Barta's rule for spinless fermions on a graph of five sites and five bonds

The bonds ⟨ij⟩ are 1–2, 2–3, 2–4, 3–4, 4–5. N fermions have H = Σ [V nᵢnⱼ − t(cᵢ†cⱼ + cⱼ†cᵢ)]. Does Barta's rule, that E₀ ≥ min Hψ/ψ for positive ψ, apply to the lowest level E₀ of the sector named? Enclose that level.
  (a) N = 3; t = −2 on 2–3, 3–4 and 3 elsewhere; V = −2 on 2–3, 3–4 and −1 elsewhere; odd under the site swap (1 5)(2 4)
  (b) N = 3; t = 1; V = 4; odd under the site swap (1 5)(2 4)
  (c) N = 3; t = 3 on 2–4, 2 on 1–2, 4–5 and 1 elsewhere; V = −1 on 2–4, 1 on 1–2, 4–5 and 4 elsewhere; odd under the site swap (1 5)(2 4)

Bounds are rounded outwards (lower ones down, upper ones up). Percentages come from the rounded numbers as printed.

(a) Label each site by its occupation, and order the creation operators by site. A symmetry relabels them, and reordering gives a sign. The amplitudes (with their weights) are ψ₁ on 11100 (2), ψ₂ on 11010 (2), ψ₃ on 11001 (2), ψ₄ on 10110 (2), ψ₅ on 10101 (1), ψ₆ on 01110 (1). The weight w counts the configurations that share an amplitude, up to a sign. H is symmetric for the squared norm Σ wψ², and ⟨H⟩ = Σ wψ(Hψ)/Σ wψ². Now
  (Hψ)₁ = −3ψ₁ + 2ψ₂ + 3ψ₄
  (Hψ)₂ = 2ψ₁ − 2ψ₂ − 3ψ₃ + 2ψ₄
  (Hψ)₃ = −3ψ₂ − 4ψ₃ + 2ψ₅
  (Hψ)₄ = 3ψ₁ + 2ψ₂ − 2ψ₄ − 3ψ₅ − 3ψ₆
  (Hψ)₅ = 4ψ₃ − 6ψ₄
  (Hψ)₆ = −6ψ₄ − 5ψ₆
The rule needs every off-diagonal element of H to be negative or zero. Around ψ₂ → ψ₁ → ψ₄ → ψ₂ the elements are 2, 3, 2. An odd number are positive, and changing the signs of amplitudes keeps the elements' product. So they cannot all be made negative, and the rule does not apply.

For an upper bound, ψ = (−3, −3, −4, 9, 7, 11) has Hψ = (30, 30, 39, −87, −70, −109) and ⟨H⟩ = (−180 − 180 − 312 − 1566 − 490 − 1199)/(18 + 18 + 32 + 162 + 49 + 121) = −9.8175. Yet (1, 2, 2, 1, 1, 3) goes to (4, −6, −12, −7, 2, −21), from which the rule would give the false E₀ ≥ −7.

Making every off-diagonal element negative can only lower E₀, as replacing ψ by |ψ| shows, and then the rule holds. That matrix maps (5, 5, 5, 9, 7, 10) to (−52, −53, −49, −94, −74, −104), so E₀ ≥ −53/5 = −10.6. Completing squares keeps the signs:
  ⟨ψ|H + 10|ψ⟩ = (1/5)(−6ψ₄ + 5ψ₆)² + (2/5)(2ψ₃ − 3ψ₄ + 5ψ₅)² + (2/7)(7ψ₁ + 2ψ₂ + 3ψ₄)² + (4/805)(20ψ₂ + 21ψ₃ + 23ψ₄)² + (1/1702)(148ψ₂ − 93ψ₃)² + (1157/370)ψ₃² ≥ 0,
so E₀ ≥ −10.

Hence −10 ≤ E₀ ≤ −9.8175, a gap of 3.8% of the trial energy's depth below the best unsymmetrized configuration (at −5). Numerically (uncertified) E₀ ≈ −9.8188, so the lower bound has over 99% of the slack.

(b) Now
  (Hψ)₁ = 8ψ₁ − ψ₂ + ψ₄
  (Hψ)₂ = −ψ₁ + 8ψ₂ − ψ₃ − ψ₄
  (Hψ)₃ = −ψ₂ + 3ψ₃ − ψ₅
  (Hψ)₄ = ψ₁ − ψ₂ + 4ψ₄ − ψ₅ − ψ₆
  (Hψ)₅ = −2ψ₃ − 2ψ₄
  (Hψ)₆ = −2ψ₄ + 12ψ₆
Around ψ₂ → ψ₁ → ψ₄ → ψ₂ the elements are −1, 1, −1, so again the rule does not apply.

For an upper bound, ψ = (0, 1, 3, 3, 12, 0) has Hψ = (2, 2, −4, −1, −12, −6) and ⟨H⟩ = (4 − 24 − 6 − 144)/(2 + 18 + 18 + 144) = −85/91 ≤ −0.9340.

With its off-diagonal elements made negative, H maps (1, 1, 3, 3, 11, 1) to (4, 1, −3, −2, −12, 6), so E₀ ≥ −12/11 ≥ −1.0910. Better,
  ⟨ψ|H + 1|ψ⟩ = (1/13)(−2ψ₄ + 13ψ₆)² + (−2ψ₃ − 2ψ₄ + ψ₅)² + (−ψ₂ + 2ψ₃ − 2ψ₄)² + (2/9)(9ψ₁ − ψ₂ + ψ₄)² + (1/5031)(−221ψ₂ + 86ψ₄)² + (304/43)ψ₂² ≥ 0,
so E₀ ≥ −1.

Hence −1 ≤ E₀ ≤ −0.9340, a gap of 7.1% of the trial energy's depth below the best unsymmetrized configuration (at 0). Numerically E₀ ≈ −0.9740, so the upper bound has 61% of the slack.

(c) Now
  (Hψ)₁ = 5ψ₁ − ψ₂ + 3ψ₄
  (Hψ)₂ = −ψ₁ − 2ψ₃ − ψ₄
  (Hψ)₃ = −2ψ₂ − 2ψ₃ − ψ₅
  (Hψ)₄ = 3ψ₁ − ψ₂ + 4ψ₄ − 2ψ₅ − 2ψ₆
  (Hψ)₅ = −2ψ₃ − 4ψ₄
  (Hψ)₆ = −4ψ₄ + 7ψ₆
Around ψ₂ → ψ₁ → ψ₄ → ψ₂ the elements are −1, 3, −1, so again the rule does not apply.

For an upper bound, ψ = (0, 6, 10, 3, 8, 1) has Hψ = (3, −23, −40, −12, −32, −5) and ⟨H⟩ = (−276 − 800 − 72 − 256 − 5)/(72 + 200 + 18 + 64 + 1) = −1409/355 ≤ −3.9690.

With its off-diagonal elements made negative, H maps (2, 6, 9, 4, 8, 2) to (−8, −24, −38, −16, −34, −2), so E₀ ≥ −17/4 = −4.25. Better,
  ⟨ψ|H + 4|ψ⟩ = (1/11)(−4ψ₄ + 11ψ₆)² + (−2ψ₂ + 2ψ₃ − ψ₅)² + (1/3)(−2ψ₂ − 4ψ₄ + 3ψ₅)² + (1/6)(−3ψ₁ + 4ψ₂ − 7ψ₄)² + (1/506)(55ψ₁ + 23ψ₄)² + (242/23)ψ₁² ≥ 0,
so E₀ ≥ −4.

Hence −4 ≤ E₀ ≤ −3.9690, a gap of 0.78% of the trial energy's depth below the best unsymmetrized configuration (at 0). Numerically E₀ ≈ −3.9788, so the lower bound has 68% of the slack.